The cost of spin 14 in Ho³⁷⁺

In atomic units and in the continuum, 30 electrons around a fixed charge 67 have H = Σ (pᵢ²/2 − 67/rᵢ) + Σ 1/rᵢⱼ, with 435 pairs. E is the lowest energy, and E′ the lowest with 29 spins up and 1 down (total spin at least 14). Bound Δ = E′ − E.

Final and intermediate bounds are rounded outwards (lower ones down, upper ones up), with their coefficients rounded in the safe direction. Percentages come from the printed numbers.

1. Bare shells. Each spin has n² places at −4489/(2n²). Freely filled, the shells hold 2, 8, 18, 2. At spin 14 they hold 1, 4, 9, 15 up and 1 down. Without repulsion,
E ≥ −(4489/2)·(2 + 8/4 + 18/9 + 2/16) = −219961/16 ≥ −13748,
E′ ≥ −(4489/2)·(2 + 4/4 + 9/9 + 15/16) = −354631/32 ≥ −11083.

2. Screened shells. Let v = δ/(e^(δr) − 1). Lowering the centrifugal 1/r² to v² + δv makes −67v solvable (Eckart), with levels −(67/n − nδ/2)²/2 for all ℓ < n. Once n²δ ≥ 134 a level counts as 0, which is higher. The two fillings give at least
S = −(67 − δ/2)² − 4(67/2 − δ)² − 9(67/3 − 3δ/2)² = −13467 + 938δ − 49δ²/2, if δ ≥ 67/8, which unbinds n = 4 and leaves 2 of the 30 at zero energy;
S′ = −(67 − δ/2)² − 2(67/2 − δ)² − (9/2)(67/3 − 3δ/2)² − (15/2)(67/4 − 2δ)² = −354631/32 + 1005δ − 339δ²/8.
A cloud with potential Q(1/r − v) turns p²/2 − 67/r into Q/67 of the screened operator plus 1 − Q/67 of the bare one, and each is filled separately.

3. Onsager's inequality. The kernel (1 − e^(−μr))/r < 1/r is positive definite, and completing its square about a potential u(r)/r with u(0) = 0 gives Σ 1/rᵢⱼ ≥ Σ u(rᵢ)/rᵢ − ½∫(u′² + u″²/μ²)dr − 15μ. For u = Q(1 − rv) the integral term is Q²(δ + δ³/(5μ²))(15 − π²)/36, and (15 − π²)/36 < 1/7. Here and below, the rows show each energy's best Q from a scan of integers, and one other.
Q = 30, μ = 1.5δ: E ≥ (30/67)S − (37/67)·13748 − (900/7 + 900/(35·1.5²) + 30·1.5/2)δ ≥ −13623 + 257.5δ − 10.98δ², at least −12115 for δ = 12.
Q = 33, μ = 1.6δ: E ≥ (33/67)S − (34/67)·13748 − (1089/7 + 1089/(35·1.6²) + 30·1.6/2)δ ≥ −13610 + 270.2δ − 12.07δ², at least −12099 for δ = 11.
Q = 30, μ = 1.5δ: E′ ≥ (30/67)S′ − (37/67)·11083 − (900/7 + 900/(35·1.5²) + 30·1.5/2)δ ≥ −11083 + 287.5δ − 18.98δ², at least −9995 for δ = 7.6.
Q = 34, μ = 1.6δ: E′ ≥ (34/67)S′ − (33/67)·11083 − (1156/7 + 1156/(35·1.6²) + 30·1.6/2)δ ≥ −11083 + 307.9δ − 21.51δ², at least −9982 for δ = 7.2.

4. Trial states. For this bound, take the fillings 1s² 2p⁶ 2s² 3d¹⁰ 3s² 3p⁶ 4f² and 1s² 2p³ 2s¹ 3d⁵ 3s¹ 3p³ 4f⁷ 4s¹ 4p³ 4d⁴, which needn't be the atom's own. Average over determinants and drop exchange. By Newton's theorem each pair repels by at most ⟨1/r⟩ of its later member, so each subshell sees a point charge Z* and can be hydrogenic. Within a nodeless one there is a further factor 1 − C(4n, 2n)/16ⁿ, at most 5/8 for 1s, 0.73 for 2p, 0.78 for 3d and 0.81 for 4f. Some combination of hydrogenic 3d and 4d is orthogonal to the 3d already chosen, and serves as 4d with energy at most −Z*²/32; likewise for 2s, 3s, 3p, 4s and 4p.
1s²: Z* = 67 − 5/16 = 66.6875, energy −2·66.6875²/2 ≤ −4447
2p⁶: Z* = 67 − 2 − 2.5·0.73 = 63.175, energy −6·63.175²/8 ≤ −2993
2s²: Z* = 67 − 8 − 0.5 = 58.5, energy −2·58.5²/8 ≤ −855
3d¹⁰: Z* = 67 − 10 − 4.5·0.78 = 53.49, energy −10·53.49²/18 ≤ −1589
3s²: Z* = 67 − 20 − 0.5 = 46.5, energy −2·46.5²/18 ≤ −240
3p⁶: Z* = 67 − 22 − 2.5 = 42.5, energy −6·42.5²/18 ≤ −602
4f²: Z* = 67 − 28 − 0.5·0.81 = 38.595, energy −2·38.595²/32 ≤ −93
The sum gives E ≤ −10819.
1s²: Z* = 67 − 5/16 = 66.6875, energy −2·66.6875²/2 ≤ −4447
2p³ (3↑, 0↓): Z* = 67 − 2 − 0.73 = 64.27, energy −3·64.27²/8 ≤ −1548
2s¹ (1↑, 0↓): Z* = 67 − 5 = 62, energy −62²/8 ≤ −480
3d⁵ (5↑, 0↓): Z* = 67 − 6 − 2·0.78 = 59.44, energy −5·59.44²/18 ≤ −981
3s¹ (1↑, 0↓): Z* = 67 − 11 = 56, energy −56²/18 ≤ −174
3p³ (3↑, 0↓): Z* = 67 − 12 − 1 = 54, energy −3·54²/18 = −486
4f⁷ (7↑, 0↓): Z* = 67 − 15 − 3·0.81 = 49.57, energy −7·49.57²/32 ≤ −537
4s¹ (1↑, 0↓): Z* = 67 − 22 = 45, energy −45²/32 ≤ −63
4p³ (3↑, 0↓): Z* = 67 − 23 − 1 = 43, energy −3·43²/32 ≤ −173
4d⁴ (4↑, 0↓): Z* = 67 − 26 − 1.5 = 39.5, energy −4·39.5²/32 ≤ −195
The sum gives E′ ≤ −9084.

Result: Δ ≥ 10819 − 9982 = 837 and Δ ≤ 12099 − 9084 = 3015. So the ground state of Ho³⁷⁺ has spin at most 13. The bare shells alone give Δ ≥ −264, so the proof needs the screening. The interval from 837 to 3015 is 81.7% as wide as the bare value of Δ, which step 1 puts at 13748 − 11083 = 2665. A numerical mean field gives −11254 and −9384, so Δ ≈ 1870 (uncertified).

Second case. The cost of spin 12 in Tm³⁹⁺. 30 electrons around a fixed charge 69 have H = Σ (pᵢ²/2 − 69/rᵢ) + Σ 1/rᵢⱼ, with 435 pairs. E is the lowest energy, and E′ the lowest with 27 spins up and 3 down (total spin at least 12).

1. Bare shells. Each spin has n² places at −4761/(2n²). Freely filled, the shells hold 2, 8, 18, 2. At spin 12 they hold 1, 4, 9, 13 up and 1, 2 down. Without repulsion,
E ≥ −(4761/2)·(2 + 8/4 + 18/9 + 2/16) = −233289/16 ≥ −14581,
E′ ≥ −(4761/2)·(2 + 6/4 + 9/9 + 13/16) = −404685/32 ≥ −12647.

2. Screened shells. The two fillings give at least
S = −(69 − δ/2)² − 4(69/2 − δ)² − 9(23 − 3δ/2)² = −14283 + 966δ − 49δ²/2, if δ ≥ 69/8, which unbinds n = 4 and leaves 2 of the 30 at zero energy;
S′ = −(69 − δ/2)² − 3(69/2 − δ)² − (9/2)(23 − 3δ/2)² − (13/2)(69/4 − 2δ)² = −404685/32 + 1035δ − 315δ²/8.

3. Onsager's inequality. The kernel (1 − e^(−μr))/r < 1/r is positive definite, and completing its square about a potential u(r)/r with u(0) = 0 gives Σ 1/rᵢⱼ ≥ Σ u(rᵢ)/rᵢ − ½∫(u′² + u″²/μ²)dr − 15μ.
Q = 30, μ = 1.5δ: E ≥ (10/23)S − (13/23)·14581 − (900/7 + 900/(35·1.5²) + 30·1.5/2)δ ≥ −14452 + 257.5δ − 10.66δ², at least −12898 for δ = 12.
Q = 35, μ = 1.7δ: E ≥ (35/69)S − (34/69)·14581 − (1225/7 + 1225/(35·1.7²) + 30·1.7/2)δ ≥ −14430 + 277.3δ − 12.43δ², at least −12884 for δ = 11.
Q = 30, μ = 1.5δ: E′ ≥ (10/23)S′ − (13/23)·12647 − (900/7 + 900/(35·1.5²) + 30·1.5/2)δ ≥ −12647 + 287.5δ − 17.12δ², at least −11440 for δ = 8.4.
Q = 34, μ = 1.6δ: E′ ≥ (34/69)S′ − (35/69)·12647 − (1156/7 + 1156/(35·1.6²) + 30·1.6/2)δ ≥ −12647 + 307.9δ − 19.41δ², at least −11426 for δ = 7.9.

4. Trial states.
1s²: Z* = 69 − 5/16 = 68.6875, energy −2·68.6875²/2 ≤ −4717
2p⁶: Z* = 69 − 2 − 2.5·0.73 = 65.175, energy −6·65.175²/8 ≤ −3185
2s²: Z* = 69 − 8 − 0.5 = 60.5, energy −2·60.5²/8 ≤ −915
3d¹⁰: Z* = 69 − 10 − 4.5·0.78 = 55.49, energy −10·55.49²/18 ≤ −1710
3s²: Z* = 69 − 20 − 0.5 = 48.5, energy −2·48.5²/18 ≤ −261
3p⁶: Z* = 69 − 22 − 2.5 = 44.5, energy −6·44.5²/18 ≤ −660
4f²: Z* = 69 − 28 − 0.5·0.81 = 40.595, energy −2·40.595²/32 ≤ −102
The sum gives E ≤ −11550.
1s²: Z* = 69 − 5/16 = 68.6875, energy −2·68.6875²/2 ≤ −4717
2p⁵ (3↑, 2↓): Z* = 69 − 2 − 2·0.73 = 65.54, energy −5·65.54²/8 ≤ −2684
2s¹ (1↑, 0↓): Z* = 69 − 7 = 62, energy −62²/8 ≤ −480
3d⁵ (5↑, 0↓): Z* = 69 − 8 − 2·0.78 = 59.44, energy −5·59.44²/18 ≤ −981
3s¹ (1↑, 0↓): Z* = 69 − 13 = 56, energy −56²/18 ≤ −174
3p³ (3↑, 0↓): Z* = 69 − 14 − 1 = 54, energy −3·54²/18 = −486
4f⁷ (7↑, 0↓): Z* = 69 − 17 − 3·0.81 = 49.57, energy −7·49.57²/32 ≤ −537
4s¹ (1↑, 0↓): Z* = 69 − 24 = 45, energy −45²/32 ≤ −63
4p³ (3↑, 0↓): Z* = 69 − 25 − 1 = 43, energy −3·43²/32 ≤ −173
4d² (2↑, 0↓): Z* = 69 − 28 − 0.5 = 40.5, energy −2·40.5²/32 ≤ −102
The sum gives E′ ≤ −10397.

Result: Δ ≥ 11550 − 11426 = 124 and Δ ≤ 12884 − 10397 = 2487. So the ground state of Tm³⁹⁺ has spin at most 11. The bare shells alone give Δ ≥ −1097, so the proof needs the screening. The interval from 124 to 2487 is 122% as wide as the bare value of Δ, which step 1 puts at 14581 − 12647 = 1934. A numerical mean field gives −12005 and −10720, so Δ ≈ 1285 (uncertified).